Weighted clusters for the spin-1/2 ring-exchange model on the pendant-spin PtS net, J = (1, 1, 1), K = 1

Spins 1/2 sit on the infinite PtS net with one extra site hanging from every site. Its 3D cell has eight sites (A1, A2, B1, B2, C1, C2, D1, D2), and B1(0,1,0) is B1 shifted by (0,1,0) cells. Each cell's twelve bonds form three symmetry classes:
class 1, J₁ = 1: A1–B1, A1–B1(0,1,0), A1–B2, A1–B2(0,1,0), A2–B1, A2–B1(1,0,0), A2–B2(0,0,−1), A2–B2(1,0,−1) (making a connected net)
class 2, J₂ = 1: A1–C2, A2–C1 (to the pendant sites, making dimers)
class 3, J₃ = 1: B1–D1, B2–D2 (to the pendant sites, making dimers)
H = Σ J Sᵢ·Sⱼ + K Σ R counts each bond once, with K = 1 and ħ = 1. Each cell has a term R on the rings A1–B1(0,1,0)–A1(0,1,0)–B2(0,1,0) and A2–B1(1,0,0)–A2(1,0,0)–B2(1,0,−1). It is the cyclic permutation of the four spins plus its inverse. Bound the ground-state energy per site, e.

Bounds are rounded outwards (lower ones down, upper ones up). Unless stated otherwise, gaps and percentages come from the printed numbers.

Let c₁, c₂, c₃ be the means of ⟨S·S⟩ over each class and r that of ⟨R⟩ over the rings. Then e = c₁ + 0.25 c₂ + 0.25 c₃ + 0.25 r. One bond has S·S = −3/4, 1/4 at total spin 0, 1, with levels −0.75, 0.25. R lies between −2 and 2. Term by term, e ≥ −(3/2) × 0.75 − (1/4) × 2 = −1.6250.

Any state bounds e from above. These repeat a unit along the given cell vectors, perhaps with commuting or disjoint gates on top, so that interval arithmetic can evaluate them on the infinite lattice.
optimized unit | repeated by | e ≤
eight unentangled spins | (1,0,0) (0,1,0) (0,0,1) | −0.375 + 10⁻⁶
one 16-site cluster | (1,1,0) (1,−1,0) (0,0,1) | −0.5348
one 16-site cluster joined by two 4-site gates | (1,1,0) (1,−1,0) (0,0,1) | −0.5901

For Anderson's cluster bound, spread one cell's total couplings, 8 for c₁, 2 for c₂, 2 for c₃ and 2 for r, over the matching terms in a cluster, to make an operator W. Averaged over its symmetry copies, ⟨W⟩ = 8e in the ground state, so e ≥ λ/8 for its lowest eigenvalue λ. The weights can be tuned, and other terms added with weights that cancel over equivalent places, since neither changes that average. These are five of 34 clusters tried with tuned weights, each the best trade-off of bound and simplicity in its size range, except IV, picked as a weaker contrast:
I, a class-1 bond with six of its eight neighbours: A1, B1, B2, A1(0,−1,0), C2, D1, A2, A2(−1,0,0)
II, A1 with its five neighbours and four further sites: A1, B1, B1(0,1,0), B2, B2(0,1,0), C2, A1(0,−1,0), A1(0,1,0), D1, D2
III, a class-1 bond with its eight neighbours and three further sites: A1, B1, B2, A1(0,−1,0), C2, D1, B1(0,1,0), B2(0,1,0), A2, A2(−1,0,0), B2(0,0,−1), A1(0,1,0), C2(0,−1,0)
IV, B1 with four of its five neighbours and eight further sites: B1, A1, A2, A1(0,−1,0), A2(−1,0,0), B2, B2(0,0,−1), D2, D2(0,0,−1), C1, C2, C1(−1,0,0), C2(0,−1,0)
V, B1 with its five neighbours and ten further sites: B1, D1, A1, A2, A1(0,−1,0), A2(−1,0,0), B2, B2(0,0,−1), C1, C2, C1(−1,0,0), C2(0,−1,0), B1(1,0,0), B1(−1,0,0), B1(0,1,0), B1(0,−1,0)

The table has certified lower bounds on e, with the number of free weights in brackets. The gap is from a row's best bound to the best trial state's energy, relative to 0.6526, that state's depth below the infinite-temperature energy 0.0625.
cluster | sites | bonds by class | equal weights | tuned weights | added pair terms | added four-site terms | gap | seconds
I | 8 | 6+1+1 | −0.9009 | −0.8543 (4) | −0.8327 (9) | −0.8111 (45) | 34% | 0.5
II | 10 | 8+1+2 | −0.8340 | −0.7440 (4) | −0.7338 (10) | −0.7259 (69) | 21% | 1
III | 13 | 12+2+1 | −0.8409 | −0.6933 (12) | −0.6765 (38) | not run | 13% | 8
IV | 13 | 8+4+2 | −0.7940 | −0.7889 (1) | −0.7889 (2) | −0.7801 (10) | 29% | 1
V | 16 | 12+4+1 | −0.8137 | −0.7177 (2) | −0.7032 (4) | not run | 17% | 25
On III, tuned weights close 59% of the gap from −0.8409 and added pair terms 6.7%. The 10 sites of II beat the 13 of IV by 0.0542.

Number the sites of III from 1 to 13. Each row's terms share its weight evenly.
for | terms | equal weight | mean in a ground state of that W | tuned weight
c₁ | 1–2 | 2/3 | −0.045 | 2.07
c₁ | 1–3 | 2/3 | −0.323 | 0.74
c₁ | 1–7 | 2/3 | −0.068 | 1.14
c₁ | 1–8 | 2/3 | −0.068 | 1.14
c₁ | 2–4 | 2/3 | −0.062 | 0.85
c₁ | 2–9, 2–10 | 4/3 | −0.061 | 2.42
c₁ | 3–4 | 2/3 | −0.379 | −0.35
c₁ | 7–12 | 2/3 | −0.406 | −0.02
c₁ | 8–12 | 2/3 | −0.406 | −0.02
c₁ | 9–11, 10–11 | 4/3 | −0.433 | 0.03
c₂ | 1–5 | 1 | −0.400 | 1.92
c₂ | 4–13 | 1 | −0.548 | 0.08
c₃ | 2–6 | 2 | −0.573 | 2
r | 4–2–1–3 | 2/3 | −0.909 | 1.06
r | 1–7–12–8 | 2/3 | −1.780 | 0.45
r | 10–2–9–11 | 2/3 | −1.516 | 0.49
Equal weights let c₁ be −0.433 on 9–11 but −0.045 on the equivalent 1–2. Tuning gives these two terms the weights 0.015 and 2.1, and both means become −0.230 in a mixture of the tuned W's lowest states. For total Sᶻ = 1/2, 3/2, 5/2, 7/2, 9/2, W's lowest levels are −5.5462, −5.5438, −5.5178, −5.4091, −5.2119, and no other sector goes below the least of them. With these rounded weights, interval Cholesky factorization proves W ≥ −5.5463, so e ≥ −0.6933.

That optimum still tells apart operators that the lattice makes equivalent. Added terms equalize the sets (a), (b) and (c) in turn, each the best of up to four tried, using six of the 26 further free weights.
set | added terms | mean just before its turn | weight
(a) | S·S on 1–13 | −0.078 | 0.48
(a) | S·S on 4–5 | −0.310 | −0.22
(a) | S·S on 5–12 | −0.228 | −0.26
(b) | S·S on 1–4 | 0.161 | 0.15
(b) | S·S on 1–12 | 0.147 | −0.53
(b) | S·S on 9–10 | 0.250 | 0.38
(c) | S·S on 2–3 | 0.174 | 0.15
(c) | S·S on 2–11 | 0.139 | −0.47
(c) | S·S on 7–8 | 0.250 | 0.32
The 16 earlier weights are now 2.11, 0.73, 1.17, 1.17, 0.93, 2.3, −0.22, 0, 0, −0.19, 1.95, 0.05, 2, 1.07, 0.46, 0.47. With this rounding, W ≥ −5.4340, so e ≥ −0.6793, a gain of 0.014. With unrounded weights, the three steps bring 48%, 27% and 25% of the gain. The table's −0.6765 comes from a separate certificate, with all 38 free weights tuned to seven decimals.

The best lower bound is the table's entry for III with added pair terms, whose certificate isn't printed. So −0.6765 ≤ e ≤ −0.5901, which is 0.2151 to 0.3015 below the unentangled state's −0.375. Diagonalizing 16 sites with periods (1,1,0) (1,−1,0) (0,0,1) gives an uncertified −0.6118.
uncertified mean | optimum of cluster III | best trial state | difference × coefficient in e
c₁ | −0.2117 | −0.2093 | 0.0024
c₂ | −0.3570 | −0.4127 | −0.0139
c₃ | −0.3710 | −0.4127 | −0.0104
r | −1.1313 | −0.6982 | 0.1083
The last column adds up to 0.0864, which is cluster III's gap.

Retuning cluster III, without added terms, at other values of K gives these bounds, beside its uncertified means:
K | e ≥ | c₁ | c₂ | c₃ | r
0.25 | −0.5445 | −0.27 | −0.51 | −0.50 | −0.30
0.5 | −0.5753 | −0.25 | −0.48 | −0.47 | −0.68
0.75 | −0.6270 | −0.24 | −0.42 | −0.42 | −0.96
1.25 | −0.7687 | −0.23 | −0.30 | −0.30 | −1.25
1.5 | −0.8492 | −0.22 | −0.26 | −0.26 | −1.31
2 | −1.0182 | −0.22 | −0.21 | −0.21 | −1.38
Used as a trial state at another K, the original ground state has energy e + (0.25 r)(K − 1), which can't be below that row's bound. Since e ≤ −0.5901, K = 2 gives r ≥ (−1.0182 + 0.5901)/0.25 ≥ −1.713 and K = 0.25 gives r ≤ (−0.5445 + 0.5901)/(−0.1875) ≤ −0.243.